Closing an energy window from both sides: the valence electrons of CrH₂⁺

CrH₂⁺, bent to 120°. It lies in the yz plane. Bond lengths in Å: Cr–H2, Cr–H3 1.65. We keep 7 electrons in 8 delocalized ROHF/def2-SVP orbitals of the quartet, named by their main parts, and freeze the other 18. Filled in the mean field: 1 = σ(Cr–H2) + σ(Cr–H3), 2 = σ(Cr–H2) − σ(Cr–H3). Half filled: 3 = dxy(Cr), 4 = dxz(Cr), 5 = dz²(Cr). Empty: 6 = sd(Cr), 7 = σ*(Cr–H2) − σ*(Cr–H3), 8 = σ*(Cr–H2) + σ*(Cr–H3).

H = Σ h_pq E_pq + ½ Σ (pq|rs)(E_pq E_rs − δ_qr E_ps), where E_pq = a_p†a_q + b_p†b_q, and a and b annihilate up and down electrons. Our bounds are for this finite model, defined by these rounded integrals, with h_pq = h_qp, (pq|rs) = (qp|rs) = (rs|pq) and all others zero. Repulsion integrals under 10 were replaced by their mean field. All energies are in millihartree.
h11 = −2881, h22 = −3120, h33 = −4068, h44 = −4037, h55 = −4055, h66 = −3273, h77 = −3409, h88 = −2570, h15 = 73, h16 = 408, h18 = −261, h27 = −694, h56 = 45, h58 = 66, h68 = 744
(11|11) = 381, (11|22) = 395, (11|33) = 388, (11|44) = 374, (11|55) = 380, (11|66) = 328, (11|77) = 382, (11|88) = 342, (22|22) = 427, (22|33) = 456, (22|44) = 448, (22|55) = 458, (22|66) = 370, (22|77) = 439, (22|88) = 364, (33|33) = 836, (33|44) = 767, (33|55) = 754, (33|66) = 589, (33|77) = 605, (33|88) = 440, (44|44) = 829, (44|55) = 780, (44|66) = 574, (44|77) = 600, (44|88) = 430, (55|55) = 825, (55|66) = 563, (55|77) = 614, (55|88) = 429, (66|66) = 482, (66|77) = 463, (66|88) = 364, (77|77) = 542, (77|88) = 400, (88|88) = 351
(12|12) = 134, (16|16) = 23, (17|17) = 55, (18|18) = 65, (23|23) = 12, (24|24) = 10, (27|27) = 116, (28|28) = 51, (34|34) = 33, (35|35) = 37, (36|36) = 13, (37|37) = 22, (45|45) = 24, (46|46) = 21, (47|47) = 22, (48|48) = 11, (56|56) = 23, (57|57) = 15, (58|58) = 13, (67|67) = 14, (68|68) = 68, (78|78) = 44
(11|16) = −34, (11|18) = −32, (11|58) = −12, (11|68) = −51, (22|16) = −45, (22|18) = −22, (22|27) = 39, (22|58) = −15, (22|68) = −72, (33|15) = −27, (33|16) = −101, (33|18) = 94, (33|27) = 196, (33|56) = −15, (33|58) = −15, (33|68) = −184, (44|15) = −18, (44|16) = −91, (44|18) = 89, (44|27) = 199, (44|56) = −29, (44|68) = −171, (55|15) = −24, (55|16) = −91, (55|18) = 86, (55|27) = 205, (55|56) = −17, (55|58) = −13, (55|68) = −167, (66|15) = −16, (66|16) = −64, (66|18) = 64, (66|27) = 126, (66|56) = −14, (66|68) = −120, (77|15) = −20, (77|16) = −71, (77|18) = 33, (77|27) = 128, (77|58) = −17, (77|68) = −120, (88|16) = −45, (88|27) = 42, (88|68) = −70
(12|17) = −74, (12|28) = −69, (12|78) = 59, (15|27) = −11, (16|18) = −14, (16|27) = −31, (16|68) = 37, (17|28) = 49, (17|78) = −30, (18|27) = 70, (18|68) = −32, (23|37) = 13, (24|47) = 14, (25|57) = 10, (27|68) = −63, (28|78) = −35, (35|47) = 13, (46|48) = −10, (56|58) = −12

We want a narrow window on the energy E of the lowest quartet. Is the lower bound or the trial state more at fault? The variational 2-RDM (two-electron reduced density matrix) lower bound, or bootstrap, is a semidefinite program. Its unknowns are the one- and two-body moments (expectation values), and it minimizes ⟨H⟩ under conditions that the true state meets. The moments that it finds, the minimizer, need not be those of any state. They can be taken real, and averaged over spin rotations and the changes of orbitals' signs that leave H unchanged. For an open shell, averaging over rotations makes the program smaller but the bound weaker. We start with the sum rules ⟨N⟩ = 7, ⟨E_pq N⟩ = 7⟨E_pq⟩ and ⟨S²⟩ = 15/4, and with ⟨O†O⟩ ≥ 0 for every O that removes two electrons (the P condition), adds two (Q) or moves one (G). At each step we try further conditions, going on to larger ones, up to a limit, if none gains much. We shortlist them by their results, and from that list keep the cheapest that gains at least three quarters as much as the best. We then try some larger trial states, and take the smallest that would gain more than that condition did. As if full CI were out of reach, we allow at most 1142 coefficients.

For orbital 1, say, n1 = E11, m1 = 2 − n1, q1 = n1 − 1, S1 is its spin, and z1, s1 and d1 project on zero, single and double occupation. A configuration lists the number of electrons in each orbital. The upper bound comes from a cheap configuration-interaction (CI) trial state, here CI in the configurations 22111000, 20111020, 11111011, 21111010, 11111110 and 02111020, at −14913.023. Its main configurations, with their weights rounded down, are 22111000 84.2%, 21111010 7.8%, 20111020 4.5%, 11111011 2.3%, 11111110 0.59%, 02111020 0.47%. We start from the minimizer's likeliest configuration, and add others, now and later, in order of their gains in perturbation theory. Numbers are computed in floating point unless they are called proved. Proved bounds are rounded outwards. Unproved energies and gains can be off by 1 in their last digit, as we round them so that they add up. Working uses the printed numbers, an expectation value given without working uses the unrounded moments, and a 0 may be a small number rounded.

Step 1. P, Q and G give −14953.645, which leaves a gap of 40.622. We show a few of the moments, rounded, in units of 10⁻⁴. We mostly pick ones that differ a lot from the trial state's, or that a test below depends on.
moment | meaning | trial state | minimizer
d7 | orbital 7 doubly occupied | 499 | 721
n6 | electrons in sd(Cr) | 59 | 3312
q5 | excess electrons in dz²(Cr) | 0 | −1130
q4q5 | excess electrons in dxz(Cr) times excess electrons in dz²(Cr) | 0 | −495
S4·S6 | spin correlation of dxz(Cr) and sd(Cr) | 4 | 746
S6·S7 | spin correlation of sd(Cr) and orbital 7 | 6 | 426
E86 | an electron from sd(Cr) to orbital 8 | −43 | −868
Against the trial state, the minimizer changes the terms of H that move no electrons by +95.56. Among the others, it saves most on moving an electron from sd(Cr) to orbital 8 (−23.29), then an electron from orbital 2 to orbital 7 (−18.30), then an electron from orbital 1 to orbital 8 (−15.30).

Erdahl's T1 condition is ⟨O†O + OO†⟩ ≥ 0 for any sum O of products of three annihilators. The three-body terms cancel. T2 is like T1, but for products of a creator followed by two annihilators. The negative eigenvalues of the whole T1 matrix, over spin orbitals, add up to −15728 in those units, with most weight on products of the orbitals 168 (6%), 128 (6%), 166 (5%) and 167 (4%). Those of T2 add up to −66661, led by 1†12 (3%), 2†17 (2%), 2†27 (2%) and 7†27 (2%).

To find the numbered tests, we scan thousands of simple inequalities at the minimizer, and pick a few that it breaks, favouring short ones with a large estimated gain.

(1) The spin of sd(Cr) can couple to orbital 7 only while that holds one electron, and S6·S7 is −¾ in a singlet and ¼ in a triplet. So S6·S7 ≤ ¼ s7.
⟨¼ s7 − S6·S7⟩ = ¼(1073) − 426 ≈ −158, which is impossible. The trial state gives 262.

(2) X = −q4 − q5, or 2 less the electrons in dxz(Cr) and dz²(Cr), takes integer values, so X² ≥ X.
⟨X⟩ = ⟨−q4 − q5⟩ = −(−395) − (−1130) = 1525
⟨X²⟩ = ⟨2 − s4 − s5 + 2 q4q5⟩ = 20000 − 9274 − 8837 + 2(−495) = 899
⟨½X(X − 1)⟩ = ½(899) − ½(1525) = −313, which is impossible. The trial state gives 0.

T2′ extends T2 by letting each of its two squares add its own single annihilators, on any of the same orbitals, to O. Braces limit O to some orbitals. Three sets in braces give the orbitals for each of O's three factors. We can ask that a few orbitals have a positive reduced density matrix, with only the electron numbers and spins that the other orbitals can complete. Its higher moments are new unknowns, shared with any other condition on those orbitals.
A condition's cost is its number of Lagrange multipliers: one for an equation or inequality, and r(r + 1)/2 for each spin block with r rows, which makes 6304 for P, Q and G. Its least eigenvalue is that of its matrix at the current minimizer, in the moments' units, with a row for each distinct product of operators. Its gain is the rise in the bound when we add it and solve again. A density matrix has a row for each allowed state. Higher moments are chosen to make the least eigenvalue as large as possible, even where kept conditions share them.
To search for good orbitals for a type of condition, we estimate the gains of many choices, solve with up to three of the most promising, and list the best. Other candidates may just take the orbitals of a numbered test. In all we solve with 11 conditions, and list 8.
condition | cost | least eigenvalue | gain
density matrix of {6,7} | 15 | −79 | 0.205
density matrix of {4,5} | 15 | −39 | 0.332
(2) for every choice of orbitals | 28 | – | 0.339
(1) for every choice of orbitals | 56 | – | 0.367
T2′ on {1,5} | 81 | −159 | 0.125
T2′ on {1,6}†{1,5}{2,7} | 387 | −284 | 0.552
density matrices of {1,2,5}, {2,3,7}, {2,4,7} and {2,6,7} | 416 | −36 | 3.282
T2 on {1,3,5,6,8}†{2,7}{2,4,7} | 940 | −382 | 2.252
We keep the density matrices of {1,2,5}, {2,3,7}, {2,4,7} and {2,6,7}, and the gap falls to 37.340.

We can also lower the upper bound. The trial state has 35 coefficients, one for each spin-adapted configuration, and we try some with more.
trial state | coefficients | fall in energy
the same CI with 02111002, 20111002, 10111120 and 00111022 added | 42 | 7.987
CISD (up to two electrons moved from 22111000) | 316 | 8.436
CI with at most three singly occupied orbitals | 560 | −31.624
CISDT (up to three electrons moved from 22111000) | 888 | 11.594
We move to the same CI with 02111002, 20111002, 10111120 and 00111022 added, at −14921.010, and the gap falls to 29.353.

Step 2.
moment | meaning | trial state | minimizer
n6 | electrons in sd(Cr) | 106 | 3286
m1n6 | holes in orbital 1 times electrons in sd(Cr) | 106 | 2144
S4·S6 | spin correlation of dxz(Cr) and sd(Cr) | 9 | 749
S4·S8 | spin correlation of dxz(Cr) and orbital 8 | −36 | 220
E86 | an electron from sd(Cr) to orbital 8 | −46 | −921

The negative eigenvalues of T1 add up to −11278, led by 168 (8%), 166 (6%), 157 (5%) and 128 (4%). Those of T2 add up to −47803, led by 2†17 (3%), 7†27 (2%), 1†12 (2%) and 2†18 (2%).

(3) An odd number of electrons in orbitals 1 and 8 leaves a net spin. With Y = m1 − 2 n6 − n8 + 1 and T = S1 + S8, Y + 2Tz is odd, so its square is at least 1, and averaging over rotations gives 3Y² + 4T² ≥ 3.
⟨Y²⟩ = ⟨1 + 3 m1 − n8 + 2 z1 + 8 d6 + 2 d8 − 4 m1n6 − 2 m1n8 + 4 n6n8⟩ = 10000 + 3(1515) − 1014 + 2(418) + 8(137) + 2(296) − 4(2144) − 2(1391) + 4(839) = 8053
⟨T²⟩ = ⟨¾ s1 + ¾ s8 + 2 S1·S8⟩ = ¾(679) + ¾(423) + 2(−61) = 704.5
⟨3Y² + 4T² − 3⟩ = 3(8053) + 4(704.5) − 30000 = −3023, which is impossible. The trial state gives 2513.

(4) W = S7·S8 − 3 S4·S8 vanishes unless orbital 8 has an unpaired electron. If only orbital 7 has one too, W ≥ −¾, and if only 4 has, W ≥ −¾. If both have, W is −½ in the quartet and ½ ± ½√13 in the doublets. So, rounding down, W ≥ −(11/8) s8.
⟨(11/8) s8 + S7·S8 − 3 S4·S8⟩ = (11/8)(423) + (−174) − 3(220) ≈ −252, which is impossible. The trial state gives 282. Mixing in 252/534 ≈ 47% of the trial state would repair it, so alone it can close at most that much of the gap.

We solve with 12 conditions, and list 9.
condition | cost | least eigenvalue | gain
(4) alone | 1 | – | 0.075
T2′ on {4,8} | 81 | −96 | 0.055
density matrix of {1,6,8} | 104 | −17 | 0.617
density matrix of {4,7,8} | 104 | −14 | 0.152
(3) for every choice of orbitals | 168 | – | 0.096
density matrices of {1,4,6}, {4,6,8} and {5,6,8} | 312 | −21 | 1.309
density matrix of {1,5,6,8} | 878 | −8.8 | 3.842
T2 on {1,3,5,6,8}†{2,7}{2,4,7} | 940 | −307 | 1.194
T2′ on {6,7,8}†{1,2,7}{1,2,6,7} | 1711 | −233 | 1.845
We keep the density matrix of {1,5,6,8}, and the gap falls to 25.511.

trial state | coefficients | fall in energy
the same CI with 12111001 and 01111111 added | 60 | 0.990
the same CI with 12111001, 01111111, 01111012, 10111021, 11112010, 20111101, 12111100 and 02111200 added | 81 | 3.052
multireference CISD (up to two electrons moved from 22111000, 21111010 or 20111020) | 694 | 4.402
CISDT (up to three electrons moved from 22111000) | 888 | 3.607
We move to multireference CISD (up to two electrons moved from 22111000, 21111010 or 20111020), at −14925.412, and the gap falls to 21.109.

Step 3.
moment | meaning | trial state | minimizer
d8 | orbital 8 doubly occupied | 79 | 217
n6 | electrons in sd(Cr) | 286 | 2324
S4·S6 | spin correlation of dxz(Cr) and sd(Cr) | 39 | 514
S4·S8 | spin correlation of dxz(Cr) and orbital 8 | −22 | 192
E86 | an electron from sd(Cr) to orbital 8 | −188 | −659
Against the trial state, the minimizer changes the terms of H that move no electrons by +50.42. Among the others, it saves most on moving an electron from sd(Cr) to orbital 8 (−15.80), then two electrons from orbitals 1 and 2 to orbitals 7 and 8 (−9.39), then an electron from orbital 2 to orbital 7 (−9.17).

The negative eigenvalues of T1 add up to −6842, led by 128 (6%), 157 (6%), 147 (5%) and 178 (4%). Those of T2 add up to −34299, led by 7†27 (4%), 2†17 (3%), 2†27 (3%) and 7†28 (2%).

(5) The spin of dxz(Cr) can couple to orbital 8 only while that holds one electron. So S4·S8 ≤ ¼ s8.
⟨¼ s8 − S4·S8⟩ = ¼(399) − 192 ≈ −92, which is impossible. The trial state gives 103. So alone it can close at most 92/195 ≈ 47% of the gap.

(6) While sd(Cr) holds one electron, the other orbitals have spin 1 or 2, to make 3/2 in all. Then S6·S = ½(S² + S6² − (S − S6)²) is 5/4 or −¾. So S6·S ≤ (5/4) s6.
⟨S6·S⟩ = ⟨¾ s6 + S1·S6 + S2·S6 + S3·S6 + S4·S6 + S5·S6 + S6·S7 + S6·S8⟩ = ¾(1940) + (−190) + 39 + 335 + 514 + 385 + 201 + (−20) = 2719
⟨(5/4) s6 − S6·S⟩ = (5/4)(1940) − 2719 = −294, which is impossible. The trial state gives 160. So alone it can close at most 294/454 ≈ 65% of the gap.

Doublet or quartet limits O to that spin.
We solve with 18 conditions, and list 9. From a long list like this one we also drop some at random, but never the best of all.
condition | cost | least eigenvalue | gain
(6) alone | 1 | – | 0.115
(5) alone | 1 | – | 0.208
(6) for every choice of orbitals | 8 | – | 0.123
density matrix of {4,8} | 15 | −46 | 0.208
T2′ on {6,7,8}†{1,2,7}{1,2,6,7} | 1711 | −187 | 1.809
density matrices of {1,2,6,7} and {2,4,7,8} | 1756 | −5.6 | 2.354
T1 on {1,2,5,6,7,8} | 2695 | −207 | 6.415
quartet T2 on {1,2,5,6,7,8} | 4095 | −134 | 2.396
T2 on {1,2,5,6,7,8}†{2,7}{1,2,5,6,7} | 5559 | −271 | 2.118
We keep T1 on {1,2,5,6,7,8}, and the gap falls to 14.694.

trial state | coefficients | fall in energy
the same CI with 10111201, 10111102 and 02110102 added | 703 | 0.185
the same CI with 10111201, 10111102, 02110102, 20110102, 02110120, 10112002, 02110021 and 00110122 added | 708 | 0.230
The condition gained more, so the trial state stays.

Step 4. The unit is now 10⁻³.
moment | meaning | trial state | minimizer
d6 | sd(Cr) doubly occupied | 2 | 14
n6 | electrons in sd(Cr) | 29 | 216
q5 | excess electrons in dz²(Cr) | −3 | −72
q3n6 | excess electrons in dxy(Cr) times electrons in sd(Cr) | 0 | −75
E86 | an electron from sd(Cr) to orbital 8 | −19 | −60

The negative eigenvalues of T1 add up to −316, led by 147 (7%), 137 (6%), 146 (5%) and 144 (5%). Those of T2 add up to −1906, led by 7†27 (3%), 2†17 (3%), 7†28 (2%) and 2†27 (2%).

(7) X = q3 + n6, the electrons in dxy(Cr) and sd(Cr) less 1, takes integer values, so X² ≥ X.
⟨X⟩ = ⟨q3 + n6⟩ = −36 + 216 = 180
⟨X²⟩ = ⟨1 + n6 − s3 + 2 d6 + 2 q3n6⟩ = 1000 + 216 − 947 + 2(14) + 2(−75) = 147
⟨½X(X − 1)⟩ = ½(147) − ½(180) = −16.5, which is impossible. The trial state gives 2.

We solve with 13 conditions, and list 9.
condition | cost | least eigenvalue | gain
density matrix of {3,6} | 15 | −2.1 | 0.103
T2 on {3,7,8}†{2,4,5}{4,5,7,8} | 2208 | −10 | 0.295
T2′ on {3,4,6,8} | 2928 | −14 | 0.297
quartet T2 on {1,2,5,6,7,8} | 4095 | −4.1 | 0.414
T2′ on {1,4,5,6,7,8}†{2,7}{2,4,5,6} | 6363 | −23 | 0.993
T2′ on {2,3,4,5,7} | 10455 | −36 | 1.885
all of T1 | 15792 | −21 | 1.992
T2′ on {1,2,5,6,7,8} | 30201 | −38 | 6.174
T2 on {2,3,4,5,6,7}†{2,3,4,7}{1,3,5,6,7,8} | 42981 | −28 | 2.993
We keep T2′ on {1,2,5,6,7,8}, and the gap falls to 8.520.

trial state | coefficients | fall in energy
the same CI with 10111201, 10111102 and 02110102 added | 703 | 0.185
the same CI with 10111201, 10111102, 02110102, 20110102, 02110120, 10112002, 02110021 and 00110122 added | 708 | 0.230
The condition gained more, so the trial state stays.

Step 5. The unit is now 10⁻⁴.
moment | meaning | trial state | minimizer
n6 | electrons in sd(Cr) | 286 | 1574
q5 | excess electrons in dz²(Cr) | −29 | −604
q4q5 | excess electrons in dxz(Cr) times excess electrons in dz²(Cr) | 0 | −276
E72 | an electron from orbital 2 to orbital 7 | 673 | 685
E86 | an electron from sd(Cr) to orbital 8 | −188 | −556
Against the trial state, the minimizer changes the terms of H that move no electrons by +32.87. Among the others, it saves most on moving an electron from orbital 2 to orbital 7 (−10.89), then an electron from sd(Cr) to orbital 8 (−9.95).

The negative eigenvalues of T1 add up to −1995, led by 345 (9%), 445 (7%), 235 (6%) and 147 (6%). Those of T2 add up to −8959, led by 3†45 (3%), 4†27 (2%), 1†13 (2%) and 7†27 (2%).

(8) X = −q3 − q4 − q5, or 3 less the electrons in dxy(Cr), dxz(Cr) and dz²(Cr), takes integer values, so X² ≥ X.
⟨X⟩ = ⟨−q3 − q4 − q5⟩ = −(−204) − (−273) − (−604) = 1081
⟨X²⟩ = ⟨3 − s3 − s4 − s5 + 2 q3q4 + 2 q3q5 + 2 q4q5⟩ = 30000 − 9692 − 9595 − 9368 + 2(93) + 2(−41) + 2(−276) = 897
⟨½X(X − 1)⟩ = ½(897) − ½(1081) = −92, which is impossible. The trial state gives 14.9.

condition | cost | least eigenvalue | gain
(8) alone | 1 | – | 0.038
density matrices of {2,4,7,8} and {3,4,5,7} | 1756 | −3.8 | 1.493
T2′ on {1,3,4,5,7} | 10455 | −132 | 0.733
T2 on {2,3,4,5,7,8}†{3,4,6,8}{1,3,4,5,7} | 28689 | −129 | 1.030
T2 on {2,3,4,5,6,7}†{2,3,4,7}{1,3,5,6,7,8} | 42981 | −201 | 1.397
We keep the density matrices of {2,4,7,8} and {3,4,5,7}, and the gap falls to 7.027.

trial state | coefficients | fall in energy
the same CI with 10111201, 10111102 and 02110102 added | 703 | 0.185
the same CI with 10111201, 10111102, 02110102, 20110102, 02110120, 10112002, 02110021 and 00110122 added | 708 | 0.230
The condition gained more, so the trial state stays.

We stop here, at our limit of five steps.

These five additions cost 35946. Leaving out each addition in turn would lose 1.025, 0.059, 0.363, 5.535 and 1.493. For comparison, with the last trial state, P, Q and G would leave 13.681 with all of T1 at a cost of 15792, or 3.154 with all of T2′ at a cost of 164856.

For the member of the multiplet with Sz = S, which S₊ annihilates, instead of the average over rotations, P, Q and G alone would cost 18200 and leave an energy gap of 8.913.

For the conditions that we kept, the Lagrange multipliers write H as a constant plus terms with nonnegative expectation values (a sum-of-squares certificate, too long to print). Rounding them and the trial state, checking in exact arithmetic and rounding the result outwards proves −14932.440 ≤ E ≤ −14925.412.
Evaluating the certificate in the trial state shows where the remaining gap is, rounded so as to add up: 0.475 in P, 0.123 in Q, 2.582 in G, 0.341 in the density matrices of {1,2,5}, {2,3,7}, {2,4,7} and {2,6,7}, 0.115 in the density matrix of {1,5,6,8}, 0.508 in T1 on {1,2,5,6,7,8}, 2.363 in T2′ on {1,2,5,6,7,8} and 0.520 in the density matrices of {2,4,7,8} and {3,4,5,7}. Full CI, which is affordable here, gives −14925.657, so 0.245 of the gap is the trial state's own error.